Ising model on the fcc lattice of corners and face centres, with J₁, J₁′, J₂, J₂″ and J₃

The infinite fcc lattice of corners and face centres consists of the integer points (x, y, z) with no odd coordinate (type A) or two (type B), with metric R² = x² + y² + z². Each site has a spin σ = ±1, and H = Σ J σᵢσⱼ, counting each pair once, with couplings labelled by symmetry class.

class | R² | example | pairs per site
1 | 2 | (0,0,0) to (1,1,0), A–B | 3
1′ | 2 | (1,1,0) to (1,0,1), B–B | 3
2 | 4 | (−1,1,0) to (1,1,0), B–B, ends share 2 class-1 neighbours | 3/2
2″ | 4 | (0,1,1) to (2,1,1), B–B, ends share no class-1 neighbours | 3/4
3 | 6 | (0,0,0) to (2,1,1), A–B | 6

Bound the ground-state energy per site, E₀, for (J₁, J₁′, J₂, J₂″, J₃) = (−3, 3, 3, 1, −1), (5, 4, 3, 2, 2), (−5, −1, 1, 3, 1) and (−12, 6, 6, 4, 5).

With spatial averages C = ⟨σᵢσⱼ⟩, the energy per site is E = 3J₁C₁ + 3J₁′C₁′ + (3/2)J₂C₂ + (3/4)J₂″C₂″ + 6J₃C₃. An inequality that holds in every state of a small cluster can be averaged over all the cluster's symmetry images. That makes it a linear constraint on these moments in any configuration, periodic or not. Below, a, b, c, … are the values on a cluster's sites, in order, and brackets give the classes of their pairs. Each step adds a constraint that the last optimum violates, and minimizes E again. The steps were picked from a wider search, with the final certificate known.

For (−3, 3, 3, 1, −1), E = −9C₁ + 9C₁′ + (9/2)C₂ + (3/4)C₂″ − 6C₃. Term by term, E ≥ −117/4 at the moments (C₁, C₁′, C₂, C₂″, C₃) = (1, −1, −1, −1, 1).
On the right triangle a (0,0,0), b (−1,1,0), c (1,1,0) [ab, ac in class 1; bc in 2], ⟨(b+c−a)²⟩ = 3 − 4C₁ + 2C₂ ≥ 1, as the sum is odd, so L₁ = 1 − 2C₁ + C₂ ≥ 0. It was −2 at the last optimum; now linear programming gives E ≥ −81/4 at (1, −1, 1, −1, 1).
On the triangle a (0,0,0), b (2,1,1), c (1,2,1) [bc in 1′; ab, ac in 3], (b+c−a)² ≥ 1 gives L₂ = 1 + C₁′ − 2C₃ ≥ 0. It was −2; now E ≥ −57/4 at (1, −1, 1, −1, 0).
On (1,1,0), (0,1,1), (2,1,1) [ab, ac in 1′; bc in 2″], (a+b+c)² ≥ 1 gives L₃ = 1 + 2C₁′ + C₂″ ≥ 0. It was −2; now E ≥ −51/4 at (1, −1, 1, 1, 0).
On (0,0,0), (1,1,0), (1,0,1) [ab, ac in 1; bc in 1′], (b+c−a)² ≥ 1 gives L₄ = 1 − 2C₁ + C₁′ ≥ 0. It was −2, but (0, −1, −1, 1, 0) still reaches −51/4.
On (1,−1,0), (1,1,0), (1,0,1) [ac, bc in 1′; ab in 2], (a+b+c)² ≥ 1 gives L₅ = 1 + 2C₁′ + C₂ ≥ 0. It was −2; now E ≥ −39/4 at (1/3, −1/3, −1/3, −1/3, 1/3).
On a (1,0,−1), b (1,−1,0), c (0,0,0), d (1,1,0), e (1,0,1) [ac, bc, cd, ce in 1; ab, ad, be, de in 1′; ae, bd in 2], ⟨(a+b−c+d+e)²⟩ = 5 − 8C₁ + 8C₁′ + 4C₂ ≥ 1, so L₆ = 1 − 2C₁ + 2C₁′ + C₂ ≥ 0. It was −2/3; now E ≥ −33/4 at (1/2, 0, 0, −1, 1/2).
On a (0,0,0), b (1,1,0), c (1,0,1), d (0,1,1), e (2,1,1), f (1,2,1), g (1,1,2) [ab, ac, ad in 1; bc, bd, be, bf, cd, ce, cg, df, dg, ef, eg, fg in 1′; bg, cf, de in 2″; ae, af, ag in 3], ⟨(b+c+d+e+f+g−3a)²⟩ = 15 − 18C₁ + 24C₁′ + 6C₂″ − 18C₃ ≥ 1, so L₇ = 7 − 9C₁ + 12C₁′ + 3C₂″ − 9C₃ ≥ 0. It was −5; now E ≥ −65/8 at (0, 0, −1, −5/6, 1/2).
On (0,2,0), (−1,0,1), (1,0,1) [bc in 2; ab, ac in 3], (b+c−a)² ≥ 1 gives L₈ = 1 + C₂ − 2C₃ ≥ 0. It was −1; now E ≥ −7 at (1/2, 0, 0, 2/3, 1/2).
The certificate is E + 7 = (3/4)L₁ + (3/4)L₂ + (21/8)L₆ + (1/4)L₇ + (9/8)L₈, in which no term is negative. From above, a search of periodic cells suggests σ = +1 only at (1,0,−1), (1,3,0), (0,1,1), (2,1,1), (1,−1,2), (1,2,3), with periods (4,0,0), (2,4,0), (2,0,4) (32-site cell). Per cell 24 of 96, 48 of 96, 24 of 48, 4 of 24 and 48 of 192 pairs are antiparallel, which matches the optimum, so E₀ = −7.
Relative to the ordering energy (a uniformly random configuration’s energy minus this one’s), 7, the gap went 318%, 189%, 104%, 82%, 82%, 39%, 18%, 16%, 0, and dropping one constraint reopens it to 25% (L₆), 18% (L₇) or 16% (L₈). Dropping just L₁ or L₂ costs nothing. As C₂ = −(1/2)L₁ − L₂ + (1/2)L₆ + L₈, any configuration within ε of E₀ has −(4/3)ε ≤ C₂ ≤ (8/9)ε.

For (5, 4, 3, 2, 2), E = 15C₁ + 12C₁′ + (9/2)C₂ + (3/2)C₂″ + 12C₃. With L₁ to L₈, E ≥ −33 at (−1, −1, 1, 1, −1).
On the sites of L₄, (a+b+c)² ≥ 1 gives L₉ = 1 + 2C₁ + C₁′ ≥ 0. It was −2; now E ≥ −51/2 at (−1/2, 0, −1, −1, −1).
On the sites of L₈, (a+b+c)² ≥ 1 gives L₁₀ = 1 + C₂ + 2C₃ ≥ 0. It was −2; now E ≥ −18 at (0, −1, 1, 1, −1).
On the sites of L₂, (a+b+c)² ≥ 1 gives L₁₁ = 1 + C₁′ + 2C₃ ≥ 0. It was −2; now E ≥ −15 at (−1/2, 0, 0, −1, −1/2).
On a (0,0,0), b (1,0,1), c (0,1,1), d (2,1,1), e (1,2,1) [ab, ac in 1; bc, bd, ce, de in 1′; be, cd in 2″; ad, ae in 3], ⟨(a+b+c+d+e)²⟩ = 5 + 4C₁ + 8C₁′ + 4C₂″ + 4C₃ ≥ 1, so L₁₂ = 1 + C₁ + 2C₁′ + C₂″ + C₃ ≥ 0. It was −1; now E ≥ −14 at (−1/3, −1/3, −1/3, 1/3, −1/3).
On the sites of L₆, ⟨(a+b+c+d+e)²⟩ = 5 + 8C₁ + 8C₁′ + 4C₂ ≥ 1, so L₁₃ = 1 + 2C₁ + 2C₁′ + C₂ ≥ 0. It was −2/3; now E ≥ −27/2 at (−1/2, 0, 0, 0, −1/2).
On a (0,0,0), b (1,1,0), c (1,0,1), d (0,1,1), e (2,1,1), f (1,2,1) [ab, ac, ad in 1; bc, bd, be, bf, cd, ce, df, ef in 1′; cf, de in 2″; ae, af in 3], ⟨(2a+b+c+d+e+f)²⟩ = 9 + 12C₁ + 16C₁′ + 4C₂″ + 8C₃ ≥ 1, so L₁₄ = 2 + 3C₁ + 4C₁′ + C₂″ + 2C₃ ≥ 0. It was −1/2; now E ≥ −51/4 at (−1/2, 0, 0, 1/2, −1/2).
On the sites of L₇, ⟨(3a+b+c+d+e+f+g)²⟩ = 15 + 18C₁ + 24C₁′ + 6C₂″ + 18C₃ ≥ 1, so L₁₅ = 7 + 9C₁ + 12C₁′ + 3C₂″ + 9C₃ ≥ 0. It was −1/2; now E ≥ −25/2 at (−2/3, 1/3, −1/3, −2/3, −1/3).
The certificate is E + 25/2 = (9/2)L₉ + (15/4)L₁₀ + (3/4)L₁₃ + (1/2)L₁₅. Take σ = −1 only at (1,0,−1), (0,0,0), (2,0,0), (0,2,0), (2,2,0), (1,3,0), (0,1,1), (2,1,1), (1,−1,2), (0,0,2), (2,0,2), (0,2,2), (2,2,2), (1,2,3), with periods (4,0,0), (2,4,0), (2,0,4) (32-site cell). Per cell 72 of 96, 48 of 96, 24 of 48, 4 of 24 and 144 of 192 pairs are antiparallel, and the moments are (−1/2, 0, 0, 2/3, −1/2), so E₀ = −25/2.
Relative to the ordering energy, 25/2, the gap went 164%, 104%, 44%, 20%, 12%, 8.0%, 2.0%, 0, and dropping one constraint reopens it to 22% (L₉), 60% (L₁₀), 4.0% (L₁₃) or 2.0% (L₁₅). The simpler choice of σ = −1 only at (0,0,0), (0,1,1), (0,0,2), with periods (2,2,0), (2,0,2), (0,2,2) (8-site cell) has moments (−2/3, 1/3, 1/3, 1/3, −2/3), so the certificate's nonzero term is L₁₃ = 2/3, and it lies (3/4)·(2/3) = 1/2 above the lower bound.

For (−5, −1, 1, 3, 1), E = −15C₁ − 3C₁′ + (3/2)C₂ + (9/4)C₂″ + 6C₃. With L₁ to L₁₅, E ≥ −99/4 at (1, 1, 1, −1, −1).
On (0,0,0), (1,1,0), (2,1,1) [ab in 1; bc in 1′; ac in 3], (a−b+c)² ≥ 1 gives L₁₆ = 1 − C₁ − C₁′ + C₃ ≥ 0. It was −2; now E ≥ −51/4 at (5/6, 2/3, 2/3, −1, 1/2).
On the sites of L₃, (b+c−a)² ≥ 1 gives L₁₇ = 1 − 2C₁′ + C₂″ ≥ 0. It was −4/3, but (1/2, 0, 0, −1, −1/2) still reaches −51/4.
On a (1,0,−1), b (1,−1,0), c (0,0,0), d (1,1,0), e (1,0,1), f (0,1,1), g (2,1,1) [ac, bc, cd, ce, cf in 1; ab, ad, be, de, df, dg, ef, eg in 1′; ae, bd in 2; fg in 2″; cg in 3; af, ag, bf, bg in a further class 3′, with R² = 6], ⟨(a+b−3c+d+e+f−g)²⟩ = 15 − 30C₁ + 8C₁′ + 4C₂ − 2C₂″ + 6C₃ ≥ 1, so L₁₈ = 7 − 15C₁ + 4C₁′ + 2C₂ − C₂″ + 3C₃ ≥ 0. It was −1; now E ≥ −12 at (1/2, 0, 1/2, −1, −1/2).
On (0,0,0), (2,0,0), (0,1,1) [ac in 1; ab in a further class 2′, with R² = 4; bc in 3], (b+c−a)² ≥ 1 gives 1 − C₁ + C₃ − C₂′ ≥ 0. On a (1,−1,0), b (0,0,0), c (2,0,0), d (1,1,0), e (1,0,1) [ab, ac, bd, be, cd, ce in 1; ae, de in 1′; ad in 2; bc in 2′], ⟨(a−b−c+d+e)²⟩ = 5 − 12C₁ + 4C₁′ + 2C₂ + 2C₂′ ≥ 1, so 2 − 6C₁ + 2C₁′ + C₂ + C₂′ ≥ 0. Adding these two cancels C₂′ and leaves L₁₉ = 3 − 7C₁ + 2C₁′ + C₂ + C₃ ≥ 0. It was −1/2; now E ≥ −45/4 at (1/2, 0, 1, −1, −1/2).
The certificate is E + 45/4 = (9/2)L₁₆ + (3/4)L₁₇ + (3/2)L₁₉ + (3/2)(1 + C₂″). Take σ = −1 only at (0,0,0), (2,0,0), (1,1,0), (3,1,0), (0,2,0), (1,3,0), (3,3,0), (1,0,1), (3,0,1), (0,1,1), (0,3,1), (0,0,2), (1,0,3), (3,0,3), (0,1,3), (0,3,3), with periods (4,0,0), (0,4,0), (0,0,4) (32-site cell). Per cell 24 of 96, 48 of 96, 0 of 48, 24 of 24 and 144 of 192 pairs are antiparallel, which matches the optimum, so E₀ = −45/4.
Relative to the ordering energy, 45/4, the gap went 120%, 13%, 13%, 6.7%, 0, and dropping one constraint reopens it to 27% (L₁₆), 11% (L₁₇) or 6.7% (L₁₉). For general couplings the multipliers are (−3J₁ − 9J₂ − 6J₃)/2 on L₄, (12J₃ − 3J₂)/2 on L₁₆, (−3J₁ − 6J₁′ − 18J₃)/4 on L₁₇, 3J₂/2 on L₁₉ and (3J₁ + 6J₁′ + 3J₂″ + 18J₃)/4 on (1 + C₂″). Varying J₂″ alone, the proof holds for J₂″ ≥ 1. Below 1 the structure is beaten by σ = +1 everywhere, with moments (1, 1, 1, 1, 1).

For (−12, 6, 6, 4, 5), E = −36C₁ + 18C₁′ + 9C₂ + 3C₂″ + 30C₃. With L₁ to L₁₉, E ≥ −92/3 at (10/27, 1/27, 1/27, −25/27, −14/27).
On (0,0,0), (2,2,0), (1,1,2) [ac, bc in 3; ab in a further class 4′, with R² = 8], (a+b+c)² ≥ 1 gives 1 + 2C₃ + C₄′ ≥ 0. On a (0,1,−1), b (0,0,0), c (2,0,0), d (2,2,0), e (0,1,1) [ab, be in 1; ae in 2; bc, cd in 2′; ac, ad, ce, de in 3; bd in 4′], ⟨(a−b+c+d+e)²⟩ = 5 − 4C₁ + 2C₂ + 8C₃ − 2C₄′ ≥ 1, so 2 − 2C₁ + C₂ + 4C₃ − C₄′ ≥ 0. Adding these two cancels C₄′ and leaves L₂₀ = 3 − 2C₁ + C₂ + 6C₃ ≥ 0. It was −22/27; now E ≥ −708/25 at (8/25, −1/5, 1/25, −13/25, −2/5).
On a (1,1,0), b (1,0,1), c (0,1,1), d (2,1,1), e (1,2,1) [ab, ac, ad, ae, bc, bd, ce, de in 1′; be, cd in 2″], ⟨(a+b+c+d+e)²⟩ = 5 + 16C₁′ + 4C₂″ ≥ 1, so L₂₁ = 1 + 4C₁′ + C₂″ ≥ 0. It was −8/25; now E ≥ −28 at (1/3, 0, −1/3, −1, −1/3).
The certificate is E + 28 = L₆ + (18/5)L₁₉ + (22/5)L₂₀ + (11/5)L₂₁ + (4/5)(1 + C₂″). Take σ = −1 only at (0,0,0), (1,3,0), (1,0,1), (0,1,1), (0,0,2), (1,1,2), (1,0,3), (0,3,3), with periods (2,0,2), (2,0,−2), (0,4,0) (16-site cell). Per cell 16 of 48, 24 of 48, 16 of 24, 12 of 12 and 64 of 96 pairs are antiparallel, which matches the optimum, so E₀ = −28.
Relative to the ordering energy, 28, the gap went 9.5%, 1.1%, 0, and dropping one constraint reopens it to 7.8% (L₁₉), 9.5% (L₂₀) or 1.1% (L₂₁). Dropping just L₆ costs nothing. For general couplings the multipliers are (J₁ + 4J₂ − 2J₃)/2 on L₆, (−3J₁ − 3J₂)/5 on L₁₉, (J₁ + J₂ + 10J₃)/10 on L₂₀, (J₁ + 15J₁′ − 14J₂ + 10J₃)/20 on L₂₁ and (14J₂ + 15J₂″ − J₁ − 15J₁′ − 10J₃)/20 on (1 + C₂″). Varying J₂″ alone, the proof holds for J₂″ ≥ 44/15.

The searches whose results were kept took 1 s.